Carrying a lower bound's operators from one molecule to another: 8 electrons in 6 orbitals of the singlet CO[N] with its O–N bond stretched to 2.30 Å

The singlet CH₃NO (SMILES CO[N]), with its O–N bond stretched from 1.21 to 2.30 Å. Its heavy atoms lie in the xy plane. We keep 8 electrons in 6 localized RHF/cc-pVDZ orbitals, and freeze the other 16. Filled in the mean field: 1 = s(O), 2 = σ(O–N), 3 = pz(O), 4 = p(N). Empty: 5 = pz(N), 6 = σ*(O–N).

Let a_p and b_p remove an up and a down electron from orbital p, and E_pq = a_p†a_q + b_p†b_q. Then H = Σ h_pq E_pq + ½ Σ (pq|rs) (E_pq E_rs − δ_qr E_ps) is defined by these rounded integrals, with h_pq = h_qp and (pq|rs) = (qp|rs) = (rs|pq). Any others are set to zero. That can drop small repulsion integrals, apart from their mean field, which we add to h. With that and the rounding, this H is only a model of the active space. Energies are in millihartree.
h11 = −4603, h22 = −3553, h33 = −4010, h44 = −2852, h55 = −2879, h66 = −3480, h12 = −111, h14 = −7, h16 = −91, h24 = −9, h26 = −534, h35 = 66
(11|11) = 878, (11|22) = 500, (11|33) = 743, (11|44) = 224, (11|55) = 226, (11|66) = 487, (22|22) = 487, (22|33) = 479, (22|44) = 397, (22|55) = 402, (22|66) = 496, (33|33) = 778, (33|44) = 220, (33|55) = 223, (33|66) = 464, (44|44) = 701, (44|55) = 642, (44|66) = 467, (55|55) = 727, (55|66) = 475, (66|66) = 537
(12|12) = 63, (13|13) = 128, (16|16) = 62, (23|23) = 21, (24|24) = 15, (25|25) = 15, (26|26) = 226, (35|35) = 3, (36|36) = 19, (45|45) = 36, (46|46) = 22, (56|56) = 22
(11|12) = −14, (11|14) = −2, (11|16) = −10, (11|24) = 4, (11|26) = 242, (11|35) = −32, (22|12) = 23, (22|16) = 25, (22|26) = 44, (22|35) = −6, (33|12) = 2, (33|16) = 4, (33|26) = 224, (33|35) = −34, (44|12) = 16, (44|16) = 25, (44|24) = 2, (44|26) = −189, (44|35) = 19, (55|12) = 15, (55|16) = 25, (55|26) = −193, (55|35) = 22, (66|12) = 16, (66|16) = 23, (66|35) = −3
(12|16) = 62, (12|26) = −2, (12|35) = 2, (13|15) = −8, (13|23) = 7, (13|25) = 2, (13|36) = 7, (13|56) = −2, (16|26) = −7, (16|35) = 2, (23|36) = 19, (23|56) = −3, (24|46) = −18, (25|56) = −18, (26|35) = −23, (34|45) = 2

E₀ is the lowest energy of this finite-basis H for 8 electrons with total spin 0. ⟨H⟩ is linear in the moments γ_pq = ⟨E_pq⟩ and Γ(pq|rs) = ⟨E_pq E_rs⟩ − δ_qr γ_ps, the spin-free one- and two-electron reduced density matrices (RDMs). As H is real, we can take the state to be real, with γ_pq = γ_qp and Γ(pq|rs) = Γ(rs|pq) = Γ(qp|sr). Minimizing ⟨H⟩ over all values of the moments that meet a chosen set of necessary conditions is a semidefinite program, and gives a lower bound (the variational 2-RDM method, or bootstrap).

Our operators are the excitations E_pq, the triplet excitations M_pq = √6 b_p†a_q, the singlet pairs S_pq = b_q a_p + b_p a_q, the triplet pairs T_pq = √6 a_q a_p, the hole pairs S† and T†, and c_p = √2 a_p and c†. The square roots only clear fractions. Averaging a state over all directions of its spin leaves γ and Γ unchanged, so we always do so, for trial states too. Then γ and Γ determine the averages of our operators' products. Normal ordering gives
⟨M_pq†M_rs⟩ = 3δ_pr γ_qs − Γ(qp|rs) − 2Γ(qs|rp)
⟨S_pq†S_rs⟩ = Γ(pr|qs) + Γ(ps|qr)

The N-representability conditions that we impose are:
- Sum rules, two for the number of electrons and one for the total spin: Σ γ_pp = 8, Σ_r Γ(pq|rr) = 7γ_pq and Σ_r Γ(pr|rq) = −2γ_pq.
- Box bounds: 0 ≤ γ_pp ≤ 2, 0 ≤ Γ(pp|qq) ≤ 4, and any other γ is within ±1 and Γ within ±2.
- ⟨A†A⟩ ≥ 0 for each single operator A above.
- The square O†O has ⟨O†O⟩ ≥ 0 for every real combination O of the operators in a chosen basis, so that their moment matrix ⟨A†B⟩ is positive semidefinite. It has a block for each type of operator, and the constant 1 counts as type E. Complete blocks give the P (S, T), Q (S†, T†) and G (E, M) conditions.

This H is small enough to diagonalize, so we do that first. To make a trial state, we take the main kets of the exact lowest state, and optimize and round their amplitudes. This trial state, which we don't normalize, gives an upper bound. In its kets, pq creates the singlet pair a_p†b_q† + a_q†b_p†, and pp creates a_p†b_p†.
ψ = 200|11 22 33 44⟩ − 167|11 22 33 55⟩ − 95|11 33 44 66⟩ + 81|11 33 55 66⟩ + 25|11 22 35 44⟩ + 19|11 26 35 44⟩ − 13|11 22 35 66⟩ + 12|11 35 44 66⟩ − 8|12 33 44 66⟩ + 7|11 26 33 55⟩ + 7|12 33 55 66⟩ − 6|11 26 33 44⟩ − 5|22 33 44 66⟩ + 4|22 33 55 66⟩ + 3|16 22 33 44⟩ − 3|16 22 33 55⟩ + |12 35 44 66⟩ − |16 22 35 44⟩
Its energy is U ≈ −17542.087, and its correlation energy, counted from its first ket, is 148. The orbitals hold 2.00, 1.62, 1.96, 1.20, 0.83 and 0.40 electrons, each rounded separately. By the gap we mean U minus the lower bound, and by a gain or loss a rise or fall of the lower bound. We also solve with complete blocks beforehand, and use that bound and E₀ to judge our progress and decide when to stop.

We start from 36 operators, and add 6 by a quick search that, after each solve, takes the candidate with the highest estimated gain per operator. That gives this basis:
Complete blocks: S†, T†
Block E: E22, E26, E33, E44, E55, E62
The bound is then −17602.7.

At each step we look for single operators or small groups that would rule out the current minimizer, and shortlist them, mainly by cheap estimates that use ψ. We try each candidate by solving again, and keep the one that raises the bound most per operator. Those that we show or work through are picked afterwards: the winner, and a sample that favours large gains and violations. Choices are made before rounding, and ties or very near ties are broken arbitrarily. Gains, losses and computed bounds follow from the rounded gaps, so a very small gain or loss shows as zero. Moments, matrix entries, weights and other diagnostics are each rounded from unrounded values, so they can disagree in the last digits, or show as zero when small. Numbers are computed in floating point unless they are called proved. Proved bounds are rounded outwards, and the windows between them come from the printed numbers, as do percentages. By the minimizer we mean the optimal moments, taken near their analytic centre if they aren't unique.

In tables, O combines the new operators, and perhaps some already in the basis, so that its square has a negative average at the minimizer.

Steps 1 to 4, showing only what we keep:
step | gap | add | O | ⟨O†O⟩ | in ψ | gain
1 | 60.6 | E35 | E26 − 0.9 E35 − 0.9 E55 + 0.6 E62 | −1.1 | 1.5 | 42.7
2 | 17.88 | E11 | E11 − E55 + 0.9 E26 − 0.9 E44 + 0.4 E62 | −0.14 | 0.035 | 3.33
3 | 14.55 | M56, M65 | M56 − M65 | −5.9 | 2.7 | 1.67
4 | 12.88 | M25 | M25 + 0.8 M56 | −0.82 | 0.93 | 1.64

The dual solution is a certificate: it writes ⟨H⟩ as the bound plus nonnegative terms, such as weighted squares. A term's slack is its value in ψ, so the slacks add up to the gap and show where the bound, or ψ, falls short. In a tight certificate, an operator's square can therefore have a large weight only if the operator nearly annihilates ψ. A certificate's split into squares isn't unique, so squares that we quote in different places can come from different splits.

Step 5. The gap is 11.24. We try 30 candidates, and show 7.
Terms with most slack, taking at most one from each block: the square of S44† + 0.84 S55† − 0.71 S26† + 0.59 S33† + … with weight 10 has 3.9; the square of M25 + 0.9 M56 − 0.31 M65 with weight 1.5 has 1.9; the square of T23† − 0.35 T13† + 0.22 T56† − 0.18 T25† + … with weight 25 has 1.4.
Gains from some candidates: E41 → 0.07; E46 → 0.23; E53 → 0.35; E61 → 0.33; E64 → 0.11; M45 → 0.15; M46 and M66 → 0.06.
A larger group can help where its members can't. So when progress is slow, we may also add many of a block's operators at once, and repeatedly drop those that the certificate needs least. Of the groups along the way that are small enough for one step (never over 14) and keep over 15% of the gain that the pruning starts with, we take the one that gains most per operator. Blocks that are hardly violated or lack fewer than four operators are left out. A dash means that the operators added gain too little to be worth pruning, or that pruning left no such group.
block | lowest eigenvalue if complete | missing operators | gain from all | group left by pruning | its gain | per operator
E | −0.63 | 29 | 3.27 | E32, E36, E53, E61 | 1.41 | 0.35
M | −1.6 | 33 | 2.58 | M26, M62, M66 | 0.67 | 0.22
S | −0.84 | 21 | 5.16 | S22, S26, S44, S55, S66 | 4.71 | 0.94
We keep S22, S26, S44, S55 and S66.

Steps 6 to 8, showing only what we keep:
step | gap | add | O | ⟨O†O⟩ | in ψ | gain
6 | 6.53 | E53 | E26 + 0.7 E33 − 0.65 E55 − 0.64 E44 + 0.46 E62 − 0.1 E53 | −0.0080 | 0.019 | 0.63
7 | 5.90 | E61 | (no short one found with round coefficients and a sizeable violation) | – | – | 0.45
8 | 5.45 | E46, E64 | E46 + 0.4 E64 + 0.1 E44 | −0.25 | 0.33 | 0.80

With 14 operators added, the gap is 4.65. We stop here, and accept this gap against the 2.595 that complete blocks would leave. We try removing each operator in turn, and drop M25, M56 and M65, which add little. The gap is then 4.65.

The sum-of-squares certificate for the conditions that we chose, rounded to rational numbers and verified in exact arithmetic, proves E₀ ≥ −17546.75. These are some of its main squares:
weight | operator | slack
334 | S11† + 0.1 S33† + 0.09 S26† − 0.05 S16† + … | 0.02
302 | S12† + 0.45 S16† + 0.06 S22† + … | 0.01
169 | E26 − 0.79 E55 − 0.77 E44 + 0.59 E33 + … | 0.60
5.1 | S26 − 0.95 S66 − 0.84 S55 − 0.7 S44 + … | 0.12
Since S11† puts an electron into the nearly full s(O), it nearly annihilates ψ, and its square averages to only 0.0019 there.
To see why S12† and S22† go together, note that S12†|12 33 44 66⟩ = −S22†|11 33 44 66⟩. These kets have amplitudes −8 and −95 in ψ, so they cancel in S12† + 0.084 S22†. Its square averages to 0.000002 in ψ, against 0.0053 for S12† alone.
The sum E44 + E55 counts the electrons in p(N) and pz(N) together, and that number fluctuates much less than its parts: its variance is 0.037 in ψ, against 0.93 for E55 alone.

With the trial state, we have proved −17546.75 ≤ E₀ ≤ −17542.08, a window of 4.67, or 3.2% of ψ's correlation energy. Our earlier diagonalization gave E₀ ≈ −17542.43, so the lower bound is off by 4.32 and the upper by 0.35.

The next molecule: Nitrosyl chloride (ClNO, SMILES O=NCl), with its O–N bond stretched from 1.16 to 1.75 Å. Bond lengths in Å: N–Cl 1.79. We keep 8 electrons in 6 localized RHF/6-31G* orbitals, and freeze the other 24. Filled in the mean field: 1 = p(Cl), 2 = σ(N–Cl), 3 = p(O), 4 = sp(N). Empty: 5 = p(N), 6 = σ*(N–Cl). We choose molecules whose active orbitals, when localized, have the same pattern of σ and π bonds, if any. We number each one's orbitals to match the last as well as we can, by their integrals and mean-field density, and carry each operator over by those numbers. H now has these integrals:
h11 = −2788, h22 = −3654, h33 = −2636, h44 = −3691, h55 = −3288, h66 = −3037, h13 = −72, h15 = −214, h24 = −241, h26 = −316, h35 = −204, h46 = −91
(11|11) = 498, (11|22) = 421, (11|33) = 188, (11|44) = 280, (11|55) = 309, (11|66) = 400, (22|22) = 611, (22|33) = 252, (22|44) = 475, (22|55) = 477, (22|66) = 545, (33|33) = 709, (33|44) = 279, (33|55) = 333, (33|66) = 251, (44|44) = 805, (44|55) = 629, (44|66) = 503, (55|55) = 638, (55|66) = 491, (66|66) = 538
(12|12) = 26, (13|13) = 3, (14|14) = 6, (15|15) = 46, (16|16) = 19, (23|23) = 2, (24|24) = 37, (25|25) = 19, (26|26) = 159, (34|34) = 5, (35|35) = 57, (36|36) = 2, (45|45) = 99, (46|46) = 55, (56|56) = 25
(11|13) = −4, (11|15) = −58, (11|24) = 14, (11|26) = −78, (11|35) = 31, (11|46) = 34, (22|13) = 12, (22|15) = 23, (22|24) = 45, (22|26) = 41, (22|35) = 58, (22|46) = 50, (33|13) = −12, (33|15) = 37, (33|24) = −7, (33|26) = 49, (33|35) = −116, (33|46) = −16, (44|13) = 24, (44|15) = 97, (44|24) = 5, (44|26) = 179, (44|35) = 89, (44|46) = −26, (55|13) = 22, (55|15) = 92, (55|24) = 17, (55|26) = 152, (55|35) = 78, (55|46) = 2, (66|13) = 11, (66|15) = 25, (66|24) = 27, (66|26) = 64, (66|35) = 61, (66|46) = 30
(12|14) = 3, (12|16) = −17, (12|23) = 3, (12|25) = 7, (12|34) = 3, (12|36) = 2, (12|45) = 14, (12|56) = 14, (13|15) = 9, (13|24) = 2, (13|26) = 13, (13|35) = 10, (14|16) = 2, (14|25) = 5, (14|34) = 6, (14|45) = 24, (14|56) = 5, (15|24) = 5, (15|26) = 67, (15|35) = 15, (15|46) = −6, (16|25) = 7, (16|45) = 2, (23|25) = 4, (23|45) = 3, (23|56) = 5, (24|26) = 15, (24|35) = 5, (24|46) = 42, (25|34) = 3, (25|36) = 4, (25|45) = 15, (25|56) = 19, (26|35) = 27, (26|46) = −6, (34|45) = 23, (34|56) = 3, (35|46) = 3, (36|45) = 2, (36|56) = 5, (45|56) = 16

As before, we first diagonalize H, solve with complete blocks, and make a trial state:
ψ = 200|11 22 33 44⟩ − 24|11 33 44 66⟩ − 21|11 22 33 55⟩ + 20|15 22 33 44⟩ − 13|15 26 33 44⟩ − 13|22 33 44 55⟩ − 11|11 22 44 55⟩ − 8|11 22 33 66⟩ + 5|11 22 35 44⟩ − 5|11 24 33 66⟩ + 5|15 22 33 46⟩ − 4|11 26 33 44⟩ − 4|11 26 35 44⟩ + 4|13 22 44 55⟩ + 4|26 33 44 55⟩ + 3|11 22 33 46⟩ + 3|11 33 55 66⟩ + 3|12 33 44 56⟩ − 3|15 22 33 66⟩ + 3|15 33 44 66⟩ − 3|22 33 44 66⟩ + 2|11 26 44 55⟩ − 2|11 33 44 55⟩
Its energy is U ≈ −15553.549, and its correlation energy, counted from its first ket, is 61. The orbitals hold 1.95, 1.95, 1.99, 1.97, 0.08 and 0.06 electrons.

With the same 53 operators, the bound is −15660.9 and the gap is 107.4. This is what removing some of them would lose, for the last H and for this one:
operator | loss before | loss now
E11 | 2.09 | 18.7
E33 | 70.8 | 8.0
E53 | 0.70 | 3.9
S55 | 8.88 | 14.7
S15† | 28.0 | 946
S23† | 99.8 | 126.7
S25† | 9.43 | 480
T12† | 24.83 | 256
T24† | 0.45 | 51.3

Steps 1 and 2, showing only what we keep:
step | gap | add | O | ⟨O†O⟩ | in ψ | gain
1 | 107.4 | E15 | E15 + 0.7 E26 + 0.7 E55 + 0.5 E62 | −0.66 | 0.24 | 69.7
2 | 37.7 | E51 | E26 + 0.2 E51 + 0.1 E62 | −0.063 | 0.026 | 20.6

If a square averages to −v at the minimizer, forcing it up to zero should raise the bound by about kv²/2, where k is its stiffness. A new operator often gains more than that, since it allows other squares too. One extra solve gives the stiffness of every square: 1/k = gᵀ(∇²Φ)⁻¹g, where g is the gradient of that average with respect to the independent moments, and Φ = −μ Σ log det is the interior-point solver's barrier, summed over the blocks and scalar inequalities, at the central path's point with μ = gap/200.

Step 3. The gap is 17.14. We try 22 candidates, and show 6.
Terms with most slack: the square of S46† + 0.7 S26† + 0.42 S44† + 0.26 S24† + … with weight 79 has 6.7; the square of E26 + 0.54 E15 + 0.43 E55 + 0.41 E44 + … with weight 199 has 2.2.
The off-diagonal moments that lower the minimizer's energy most, relative to ψ, are Γ(15|55) = −0.11 (−0.02 in ψ; coefficient 184 in ⟨H⟩, counting every term with this moment), Γ(26|26) = −0.28 (−0.22 in ψ; coefficient 159 in ⟨H⟩) and Γ(26|44) = −0.163 (−0.136 in ψ; coefficient 358 in ⟨H⟩).
add | lowest eigenvector of the enlarged matrix | eigenvalue −v | eigenvector's square in ψ | k | kv²/2 | gain
E31 | 0.6 E31 − 0.5 E46 + 0.3 E15 + 0.3 E55 + … | −0.015 | 0.0062 | 2100 | 0.24 | 0.62
E66 | 0.6 E15 − 0.5 E66 + 0.4 E55 + 0.3 E26 + … | −0.051 | 0.019 | 810 | 1.1 | 2.26
M15, M55 | 0.8 M15 − 0.6 M55 | −0.24 | 0.015 | 58 | 1.7 | 1.67
M45, M56 | 0.7 M45 − 0.7 M56 | −0.31 | 0.090 | 25 | 1.2 | 1.54
S13 | 0.8 S55 + 0.5 S26 + 0.3 S66 + 0.07 S13 + … | −0.0090 | 0.040 | 87 | <0.01 | 0.04
S46 | 0.7 S55 + 0.7 S46 + 0.2 S66 + 0.1 S26 + … | −0.23 | 0.046 | 76 | 2.0 | 2.37
We keep S46, which takes a singlet pair from sp(N) and σ*(N–Cl). Since S46 takes an electron from the nearly empty σ*(N–Cl), it nearly annihilates ψ, and its square averages to only 0.057 there. The new certificate has S46 in the square of S55 + S46 + 0.67 S26 + 0.43 S66 + …, with weight 7.9, and its cross terms with S46 supply 31 of the coefficient 32 of Γ(45|65) in ⟨H⟩.

Step 4. The gap is 14.77. We try 22 candidates, and show 7.
Slack in each block or other part of the certificate, leaving out any that rounds to zero: single operators 0.7, E 3.4, S 1.1, S† 7.7, T† 1.9.
add | eigenvector | −v | in ψ | k | kv²/2 | gain
1 | 0.5 E15 + 0.4 E55 + 0.3 E26 − 0.6 + … | −0.0085 | 0.0054 | 24000 | 0.87 | 2.09
E24 | 0.8 E26 + 0.4 E35 − 0.3 E11 − 0.2 E24 + … | −0.0016 | 0.010 | 8900 | 0.01 | 0.12
M15, M55 | 0.8 M15 − 0.6 M55 | −0.26 | 0.018 | 62 | 2.1 | 1.76
M26, M62 | M26 − 0.2 M62 | −0.051 | 0.022 | 610 | 0.79 | 0.88
S11 | 0.7 S66 + 0.6 S55 + 0.3 S46 + 0.09 S11 + … | −0.026 | 0.028 | 560 | 0.19 | 0.38
S15 | 0.6 S55 + 0.6 S15 + 0.5 S66 + 0.2 S26 + … | −0.16 | 0.027 | 10 | 0.13 | 1.52
S35 | 0.8 S66 + 0.6 S35 − 0.1 S26 + 0.1 S55 + … | −0.11 | 0.041 | 47 | 0.28 | 0.40
We keep the constant.

Step 5. The gap is 12.68. We try 19 candidates, and show 10.
(a) The minimizer has Γ(36|56) = −0.075 (0.00 in ψ; coefficient 10 in ⟨H⟩), Γ(22|22) = 1.92, Γ(23|25) = 0.01, Γ(26|26) = −0.29, Γ(33|55) = 0.22, Γ(35|53) = −0.10 and Γ(66|66) = 0.072. For O = S66 + 0.8 S35 + 0.1 S22,
⟨O†O⟩ = 2Γ(66|66) + 0.64[Γ(33|55) + Γ(35|53)] + 0.02Γ(22|22) + 3.2Γ(36|56) + 0.4Γ(26|26) + 0.32Γ(23|25) = 0.144 + 0.077 + 0.038 − 0.240 − 0.116 + 0.003 = −0.094, against 0.069 in ψ.
Adding S35 would give the enlarged matrix the lowest eigenvalue −0.081, whose eigenvector's square has stiffness 44, which suggests a gain of 0.14. It gains 0.31.
(b) The minimizer has γ44 = 1.963 (1.972 in ψ), Γ(24|44) = 0.022 (0.013 in ψ; coefficient 10 in ⟨H⟩), Γ(22|44) = 3.81, Γ(24|42) = −1.91 and Γ(44|44) = 1.963. For O = M44 + 0.3 M24,
⟨O†O⟩ = [3γ44 − 3Γ(44|44)] + 0.09[3γ44 − 2Γ(22|44) − Γ(24|42)] − 1.8Γ(24|44) = 0.000 + 0.016 − 0.040 = −0.024, against 0.0023 in ψ.
Adding M24 and M44 would give eigenvalue −0.023 and stiffness 4300, so we expect 1.1. They gain 1.45.
Gains from other candidates: E14 and E16 → 0.48; E21, E36 and E65 → 0.41; M15, M46 and M55 → 0.88; M15 and M55 → 0.70; M22 and M66 → 0.74; S11 → 0.35; S15 → 0.60; S33 → 0.12.
We keep M24 and M44.

Step 6. The gap is 11.23. We try 31 candidates, and show 8.
(a) The minimizer has Γ(15|55) = −0.085 (−0.02 in ψ; coefficient 184 in ⟨H⟩), Γ(11|55) = 0.15 (0.10 in ψ), γ55 = 0.123, Γ(15|51) = 0.04 and Γ(55|55) = 0.07. For O = M15 − 0.8 M55,
⟨O†O⟩ = [3γ55 − 2Γ(11|55) − Γ(15|51)] + 0.64[3γ55 − 3Γ(55|55)] + 4.8Γ(15|55) = 0.03 + 0.10 − 0.41 = −0.28, against 0.028 in ψ.
Adding M15 and M55 would give eigenvalue −0.17 and stiffness 82, so we expect 1.2. They gain 0.79, and separately they gain 0.02 and 0.02.
(b) The minimizer has Γ(36|56) = −0.081 (0.00 in ψ; coefficient 10 in ⟨H⟩), Γ(33|55) = 0.224, Γ(35|53) = −0.105 and Γ(66|66) = 0.068. For O = S35 + 0.9 S66,
⟨O†O⟩ = [Γ(33|55) + Γ(35|53)] + 1.62Γ(66|66) + 3.6Γ(36|56) = 0.119 + 0.110 − 0.292 = −0.063, against 0.13 in ψ.
Adding S35 would give eigenvalue −0.093 and stiffness 46, so we expect 0.20. It gains 0.36.
(c) The minimizer has Γ(16|56) = −0.07 (−0.01 in ψ; coefficient 0 in ⟨H⟩) and Γ(15|55) = −0.08 (−0.02 in ψ; coefficient 184 in ⟨H⟩). For A = S15, B = S66, C = S55 and D = S22,
⟨A†A⟩ = Γ(11|55) + Γ(15|51) = 0.19
⟨A†B⟩ = 2Γ(16|56) = −0.141, ⟨B†B⟩ = 2Γ(66|66) = 0.14
⟨A†C⟩ = 2Γ(15|55) = −0.17, ⟨B†C⟩ = 2Γ(56|56) = 0.01, ⟨C†C⟩ = 2Γ(55|55) = 0.14
⟨A†D⟩ = 2Γ(12|52) = 0.01, ⟨B†D⟩ = 2Γ(26|26) = −0.58, ⟨C†D⟩ = 2Γ(25|25) = −0.07, ⟨D†D⟩ = 2Γ(22|22) = 3.84
So O = A + B + 0.7C + 0.2D has ⟨O†O⟩ = −0.20, against 0.15 in ψ.
Adding S15 would give eigenvalue −0.13 and stiffness 8.0, so we expect 0.07. It gains 0.64.
Gains from other candidates: E14 and E16 → 0.56; M15, M46 and M55 → 1.81; S11 → 0.40; S24 → 0.04; S33 → 0.14.
We keep S15, which takes a singlet pair from p(Cl) and p(N). The new certificate has S15 in the square of S55 + 0.78 S46 + 0.7 S26 + 0.52 S15 + …, with weight 7.5, and its cross terms with S15 supply 6.1 of the coefficient 10 of Γ(14|56) in ⟨H⟩.

Steps 7 and 8, showing only what we keep:
step | gap | add | O | ⟨O†O⟩ | in ψ | gain
7 | 10.59 | M46 | M44 + M46 | −0.020 | 0.013 | 0.63
8 | 9.96 | M22, M66 | M66 + 0.8 M22 | −0.11 | 0.017 | 1.30

With 10 operators added, the gap is 8.66. We stop here, and accept this gap against the 4.75 that complete blocks would leave. We try removing each operator in turn, and drop E22 and E61, which add little. The gap is then 8.72.

The sum-of-squares certificate for the conditions that we chose, rounded to rational numbers and verified in exact arithmetic, proves E₀ ≥ −15562.28. These are some of its main squares:
weight | operator | slack
277 | E26 + 0.36 E44 + 0.35 E55 − 0.64 + … | 1.5
216 | S33† − 0.41 S35† − 0.07 S13† + 0.06 S55† + … | 0.1
192 | S44† + 0.26 S24† + 0.15 S26† + 0.12 S55† + … | 0.4
28 | T16† + 0.82 T25† − 0.28 T45† + 0.24 T14† + … | 0.2
Note that S33†|11 22 44 55⟩ = S55†|11 22 33 44⟩. These kets have amplitudes −11 and 200 in ψ, so they cancel in S33† + 0.055 S55†. Its square averages to 0.00078 in ψ, against 0.012 for S33† alone.

With the trial state, we have proved −15562.28 ≤ E₀ ≤ −15553.54, a window of 8.74, or 14% of ψ's correlation energy. Our earlier diagonalization gave E₀ ≈ −15554.70, so the lower bound is off by 7.58 and the upper by 1.16.

Here is a summary, with the gap that each H has if we give it the final basis, or complete blocks:
molecule | gap at first | added | dropped | kept | gap then | with the final basis | with complete blocks
1 | 60.6 | 14 | 3 | 53 | 4.65 | 5.95 | 2.595
2 | 107.4 | 10 | 2 | 61 | 8.72 | 8.72 | 4.75